Casimir inequalities for the spin-5/2 Heisenberg J₁–J₂–J₃ chain

Each site n ∈ ℤ has a spin Sₙ of length 5/2 (ħ = 1), and

H = Σₙ [Sₙ·Sₙ₊₁ + Sₙ·Sₙ₊₂ + Sₙ·Sₙ₊₃].

Bound the ground-state energy per site, e, in exact rationals by adding angular momenta.

Bounds are rounded outwards (lower ones down, upper ones up), but a fraction's decimal after ≈ is rounded to the nearest. The gap and percentages come from the printed bounds, and the one after “at most” is rounded up.

Averaged over n, let x = ⟨Sₙ·Sₙ₊₁⟩, y = ⟨Sₙ·Sₙ₊₂⟩ and z = ⟨Sₙ·Sₙ₊₃⟩, so that e = x + y + z. A block here is two groups of spins, with one coupling inside each and one between them. The pairs in a group of total length A add up to [A(A + 1) − Σs(s + 1)]/2, and groups of lengths A ≥ B have a scalar product in [−B(A + 1), AB]. A block's lowest level is a linear inequality on the means, and a linear program combines these.

Single bonds give x ≥ −35/4, y ≥ −35/4 and z ≥ −35/4, so e ≥ −35/4 − 35/4 − 35/4 = −105/4 = −26.25.

Blocks of three spins:
- (S₁ + S₂ + S₄)² ≥ 3/4 (spin ½ or more) puts its three pairs' sum at or above (3/4 − 3×35/4)/2, so x + y + z ≥ −51/4 (the last optimum had −105/4).
Then e = (x + y + z) ≥ −51/4 = −12.75. An optimal point is x = −7/2, y = −23/4, z = −7/2.

Blocks of four spins:
- Of the 36 choices of length for S₁ + S₄ and S₂ + S₃, 5 (S₁ + S₄)·(S₂ + S₃) + 10 S₁·S₄ + 2 S₂·S₃ is least at (0, 0), (2, 4), (2, 5) and (3, 5), the first giving 0 − 175/2 − 35/2 = −105, so 6x + 5y + 5z ≥ −105/2 (was −269/4).
- With S₃ + S₄ of length 0, 1, 2, 3, 4 or 5, 2 (S₁ + S₆)·(S₃ + S₄) + 3 S₃·S₄ is at least −105/4, −141/4, −165/4, −177/4, −177/4 or −165/4, so 3x + 4y + 4z ≥ −177/4 (was −95/2).
Then e = (1/9)(6x + 5y + 5z) + (1/9)(3x + 4y + 4z) ≥ −35/6 − 59/12 = −43/4 = −10.75. An optimal point is x = 5/4, y = −29/4, z = −19/4. Such blocks of five or six gain nothing in x, y and z alone.

Bring in the uncoupled p = ⟨Sₙ·Sₙ₊₄⟩, which must cancel in the end:
- Of the 11 choices of length for S₂ + S₃ + S₄ + S₅, (S₁ + S₆)·(S₂ + S₃ + S₄ + S₅) + 2 (S₂·S₃ + S₂·S₄ + S₂·S₅ + S₃·S₄ + S₃·S₅ + S₄·S₅) is least at 2 and 3, the first giving −12 − 29 = −41, so 4x + 3y + 2z + p ≥ −41/2.
- With S₂ + S₅ of length 0, 1, 2, 3, 4 or 5, −6 S₁·(S₂ + S₅) + 5 S₂·S₅ is at least −175/4, −215/4, −235/4, −235/4, −215/4 or −175/4, so −6x + 5z − 6p ≥ −235/4.
- With S₂ + S₅ of length 0, 1, 2, 3, 4 or 5, −4 S₁·(S₂ + S₅) + 5 S₂·S₅ is at least −175/4, −195/4, −195/4, −175/4, −135/4 or −75/4, so −4x + 5z − 4p ≥ −195/4.
Then e = (1/3)(4x + 3y + 2z + p) + (1/30)(−6x + 5z − 6p) + (1/30)(−4x + 5z − 4p) ≥ −41/6 − 47/24 − 13/8 = −125/12 ≈ −10.4167. An optimal point is x = 305/156, y = −1033/156, z = −23/4, p = 475/156.

Bring in the uncoupled q = ⟨Sₙ·Sₙ₊₅⟩ and r = ⟨Sₙ·Sₙ₊₆⟩, which must cancel in the end:
- Of the 66 choices of length for S₁ + S₂ + S₅ + S₆ and S₃ + S₄, 9 (S₃ + S₄)·(S₁ + S₂ + S₅ + S₆) + 5 (S₁·S₂ + S₁·S₅ + S₁·S₆ + S₂·S₅ + S₂·S₆ + S₅·S₆) + 15 S₃·S₄ is least at (0, 0), (8, 5) and (9, 5), the first giving 0 − 175/2 − 525/4 = −875/4, so 43x + 36y + 23z + 10p + 5q ≥ −875/4.
- Of the 11 choices of length for S₁ + S₂ + S₅ + S₇, 12 S₄·(S₁ + S₂ + S₅ + S₇) + 5 (S₁·S₂ + S₁·S₅ + S₁·S₇ + S₂·S₅ + S₂·S₇ + S₅·S₇) is least at 5 and 6, the first giving −180 − 25/2 = −385/2, so 17x + 17y + 29z + 5p + 5q + 5r ≥ −385/2.
- Of the 11 choices of length for S₁ + S₂ + S₆ + S₇, 16 S₄·(S₁ + S₂ + S₆ + S₇) + 5 (S₁·S₂ + S₁·S₆ + S₁·S₇ + S₂·S₆ + S₂·S₇ + S₆·S₇) is least at 7 and 8, the first giving −320 + 105/2 = −535/2, so 10x + 32y + 32z + 5p + 10q + 5r ≥ −535/2.
- With S₁ + S₂ + S₃ of length ½, 3/2, 5/2, 7/2, 9/2, 11/2, 13/2 or 15/2, −9 S₇·(S₁ + S₂ + S₃) + 5 (S₁·S₂ + S₁·S₃ + S₂·S₃) is at least −75, −90, −100, −105, −105, −100, −90 or −75, so 10x + 5y − 9p − 9q − 9r ≥ −105.
- Of the 36 choices of length for S₁ + S₆ and S₂ + S₅, −3 (S₁ + S₆)·(S₂ + S₅) + S₁·S₆ + 5 S₂·S₅ is least at (0, 0), (5, 2) and (5, 3), the first giving 0 − 35/4 − 175/4 = −105/2, so −6x + 5z − 6p + q ≥ −105/2.
- With S₁ + S₂ of length 0, 1, 2, 3, 4 or 5, −8 S₆·(S₁ + S₂) + 5 S₁·S₂ is at least −175/4, −235/4, −275/4, −295/4, −295/4 or −275/4, so 5x − 8p − 8q ≥ −295/4.
Then e = (24043/2378048)(43x + 36y + 23z + 10p + 5q) + (19591/1189024)(17x + 17y + 29z + 5p + 5q + 5r) + (2651/297256)(10x + 32y + 32z + 5p + 10q + 5r) + (16775/1189024)(10x + 5y − 9p − 9q − 9r) + (2025/2378048)(−6x + 5z − 6p + q) + (28535/2378048)(5x − 8p − 8q) ≥ −21037625/9512192 − 7542535/2378048 − 1418285/594512 − 1761375/1189024 − 212625/4756096 − 8417825/9512192 = −3026075/297256 ≈ −10.1800.

All two-group blocks of up to six among seven consecutive spins, with 6 unknowns, stay at −3026075/297256. The uncoupled p, q and r were picked with hindsight, by trying subsets of the means in this program's certificate.

From above, take products of blocks in which two groups at full length are coupled to their least total spin. The projection theorem gives the moments, and a bond between blocks has their product. Periods of 1, 2, 3, 4 and 6 sites were searched.
- Single spins, repeated every two sites: point S₁ up and S₂ down. Then x = −25/4, y = 25/4 and z = −25/4, so e ≤ −25/4 = −6.25.
- Pairs: nothing lower was found.
- Up to four spins, repeated every six sites: couple S₁ + S₅ (spin 5) with S₃ to total spin 5/2, pointing up, so that, for example, ⟨S₁·S₃⟩ = −15/2, ⟨Sᶻ₁⟩ = 15/7 and ⟨Sᶻ₃⟩ = −25/14; likewise S₄ + S₈ with S₆, pointing down. Then x = (−2×225/49 + 4×375/98)/6 = 50/49, y = (−4×15/2 + 2×225/49)/6 = −170/49 and z = (−4×225/49 − 2×625/196)/6 = −2425/588, so e ≤ −3865/588 ≈ −6.5731.

Numerically, weighted clusters of 5 spins certify e ≥ −10.595 (0.3 s), and a matrix-product state of bond dimension 32 certifies e ≤ −8.906 (5 s). The gap between the rational bounds −3026075/297256 and −3865/588 is 3.6069, about 40% of |e| ≈ 8.906. By the numerical bounds, the rational lower bound's own error is at most 36% of that gap.

The matrix-product state has x = 1.600, y = −5.796, z = −4.711, p = 2.664, q = 5.571 and r = 0.386 (uncertified). Its excess over −3026075/297256, which includes its own error, is the sum of each inequality's slack times its multiplier:

inequality | slack | multiplier | product
43x + 36y + 23z + 10p + 5q ≥ −875/4 | 25.036 | 24043/2378048 | 0.253
17x + 17y + 29z + 5p + 5q + 5r ≥ −385/2 | 27.654 | 19591/1189024 | 0.456
10x + 32y + 32z + 5p + 10q + 5r ≥ −535/2 | 18.236 | 2651/297256 | 0.163
10x + 5y − 9p − 9q − 9r ≥ −105 | 14.431 | 16775/1189024 | 0.204
−6x + 5z − 6p + q ≥ −105/2 | 8.932 | 2025/2378048 | 0.008
5x − 8p − 8q ≥ −295/4 | 15.870 | 28535/2378048 | 0.190

These products, from the rounded means, add up to 1.274.